Handy–Bessis bounds for a linear rotor in the potential −4 cos²θ + 30 cos⁴θ, with M = 0

A linear rigid rotor at an angle θ to a field has H = J² + V, with V = −4 cos²θ + 30 cos⁴θ, in units of its rotational constant. Its angular momentum about the field is M = 0, and J is not truncated. Bound the lowest level of this sector, E₀.

Bounds, including derived ones, are rounded outwards (lower ones down, upper ones up). Widths and widening factors come from the printed numbers.

Let z = cos θ, with a prime for d/dz. The lowest state has no node, so μₜ = ∫zᵗψ dz are the moments of a positive measure. For a test function h, (H − E)h = R with
  R = (z² − 1)h″ + 2zh′ + (30z⁴ − 4z² − E)h.
At E = E₀, ∫Rψ dz = 0. Taking h = zᵗ for even t gives
  30μₜ₊₄ − 4μₜ₊₂ + [t(t + 1) − E]μₜ − t(t − 1)μₜ₋₂ = 0
With μ₀ = 1, in terms of E and μ₂,
  μ₄ = (E + 4μ₂)/30
  μ₆ = (30 + 2E − 82μ₂ + 15Eμ₂)/450
  μ₈ = (120 − 292E + 15E² + 3872μ₂ + 120Eμ₂)/13500
  μ₁₀ = (−18660 + 5356E + 60E² + 86404μ₂ − 10440Eμ₂ + 225E²μ₂)/202500
  μ₁₂ = (551760 + 388984E − 20340E² + 225E³ − 5902544μ₂ + 264720Eμ₂ + 2700E²μ₂)/6075000

Their Hankel matrix must be positive, also when weighted by 1 − z². For instance,
  μ₄ − μ₂² = (E + 4μ₂ − 30μ₂²)/30 ≥ 0
  μ₂μ₆ − μ₄² = (−E² + 60μ₂ − 4Eμ₂ − 180μ₂² + 30Eμ₂²)/900 ≥ 0
Where that fails, some h has R > 0, which the integral above forbids at E₀. At E = 1,
  h = −z² + 1.2
  h′ = −2z
  h″ = −2
  R = −30z⁶ + 40z⁴ − 9.8z² + 0.8
R is positive for −1 < z < 1, with minimum 0.13 at z ≈ ±0.383. As h > 0 too, the local energy E + R/h exceeds E, and E₀ > 1 (Barta).
At E = 1.74,
  h = z⁶ − z⁴ − 1.5z² + 1.696
  h′ = 6z⁵ − 4z³ − 3z
  h″ = 30z⁴ − 12z² − 3
  R = 30z¹⁰ − 34z⁸ − 0.74z⁶ + 8.62z⁴ − 1.174z² + 0.04896
R is positive for −1 < z < 1, with minimum 0.0080 at z ≈ ±0.267. Also h > 0, so E₀ > 1.74.
At E = 2.7,
  h = z² − 0.8
  h′ = 2z
  h″ = 2
  R = 30z⁶ − 28z⁴ + 6.5z² + 0.16
R is positive for −1 < z < 1, with minimum 0.14 at z ≈ ±0.684. Here h changes sign at z ≈ ±0.894. Kept only where h < 0, so that hR < 0, the test function is a trial state of energy below E, so E₀ < 2.7.
At E = 2,
  h = −z⁶ + 0.9z⁴ + 2z² − 2.02
  h′ = −6z⁵ + 3.6z³ + 4z
  h″ = −30z⁴ + 10.8z² + 4
  R = −30z¹⁰ + 31z⁸ + 16.4z⁶ − 22.4z⁴ + 5.28z² + 0.04
R is positive for −1 < z < 1, with minimum 0.040 at z = 0. Here h < 0, so the local energy E + R/h is below E, and E₀ < 2.
The table has the best bounds found as more moments are used, each with an exactly checked h. Diagonalization guides the search for E. The interval's width is relative to the first excitation energy in this sector, E₁ − E₀ ≈ 6.21.

moments up to | largest parity block | E₀ | width | seconds
z⁴ | 2 | [−0.2, 26.2] | 4.3 | 0.04
z⁶ | 2 | [1.1, 2.5] | 0.23 | 0.04
z⁸ | 3 | [1.1, 2.5] | 0.23 | 0.03
z¹⁰ | 3 | [1.76, 1.94] | 0.029 | 0.04
z¹² | 4 | [1.817, 1.846] | 0.0047 | 0.06
z¹⁴ | 4 | [1.8273, 1.8326] | 8.5×10⁻⁴ | 0.04
z¹⁶ | 5 | [1.83014, 1.83035] | 3.4×10⁻⁵ | 0.07
z²⁰ | 6 | [1.83024898, 1.83024942] | 7.1×10⁻⁸ | 0.08

With moments up to z¹⁰: leaving out the matrix weighted by 1 − z² widens the interval to [1.76, 2.5], by a factor of 4.1.

E₀ is concave in the coefficient of z⁴ in V, with slope ⟨z⁴⟩. The same method gives E₀ ≥ 1.7363317 at 28 and E₀ ≥ 1.9189511 at 32. The chords to E₀ ≤ 1.83024942 at 30 put ⟨z⁴⟩ in [0.0443, 0.0470], and diagonalization gives 0.0456.

Perturbation theory about the free rotor multiplies its lowest state by 1 + h₁ + h₂ + …, with
  h₁ = (−14z² − 9z⁴)/6
  h₂ = (27392z² + 20556z⁴ + 17820z⁶ + 4725z⁸)/7560
Its partial sums, of the terms as rounded, compare with the best bounds on E₀ as follows.

order | energy term | sum | (sum − nearer bound)/(E₁ − E₀)
0 and 1 | 14/3 ≈ 4.667 | 4.667 | 0.46
2 | −6848/945 ≈ −7.247 | −2.580 | −0.71
3 | ≈ 8.856 | 6.276 | 0.72
4 | ≈ −3.878 | 2.398 | 0.091
5 | ≈ −12.884 | −10.486 | −2.0
6 | ≈ 34.141 | 23.655 | 3.5

Let E* be the lowest level for M = 1. With test functions (1 − z²)^(1/2) h,
  R = (z² − 1)h″ + 4zh′ + (30z⁴ − 4z² + 2 − E)h
  30μₜ₊₄ − 4μₜ₊₂ + [(t + 1)(t + 2) − E]μₜ − t(t − 1)μₜ₋₂ = 0
  μ₄ = (−2 + E + 4μ₂)/30
  μ₆ = (26 + 2E − 172μ₂ + 15Eμ₂)/450
  μ₈ = (1004 − 472E + 15E² + 2912μ₂ + 120Eμ₂)/13500
At E = 3.055,
  h = z⁶ − 1.5z⁴ − 1.07z² + 2.022
  h′ = 6z⁵ − 6z³ − 2.14z
  h″ = 30z⁴ − 18z² − 2.14
  R = 30z¹⁰ − 49z⁸ + 26.845z⁶ − 5.4775z⁴ + 0.34085z² + 0.00679
R is positive for −1 < z < 1, with minimum 0.0015 at z ≈ ±0.428. Also h > 0, so E* > 3.055.
At E = 3.5,
  h = z⁴ + 3z² − 4.1
  h′ = 4z³ + 6z
  h″ = 12z² + 6
  R = 30z⁸ + 86z⁶ − 108.5z⁴ + 29.9z² + 0.15
R is positive for −1 < z < 1, with minimum 0.15 at z = 0. Here h < 0, so the local energy E + R/h is below E, and E* < 3.5.
Moments up to z²⁰ put E* in [3.06474688, 3.0647478], and E* − E₀ in [1.23449746, 1.23449882].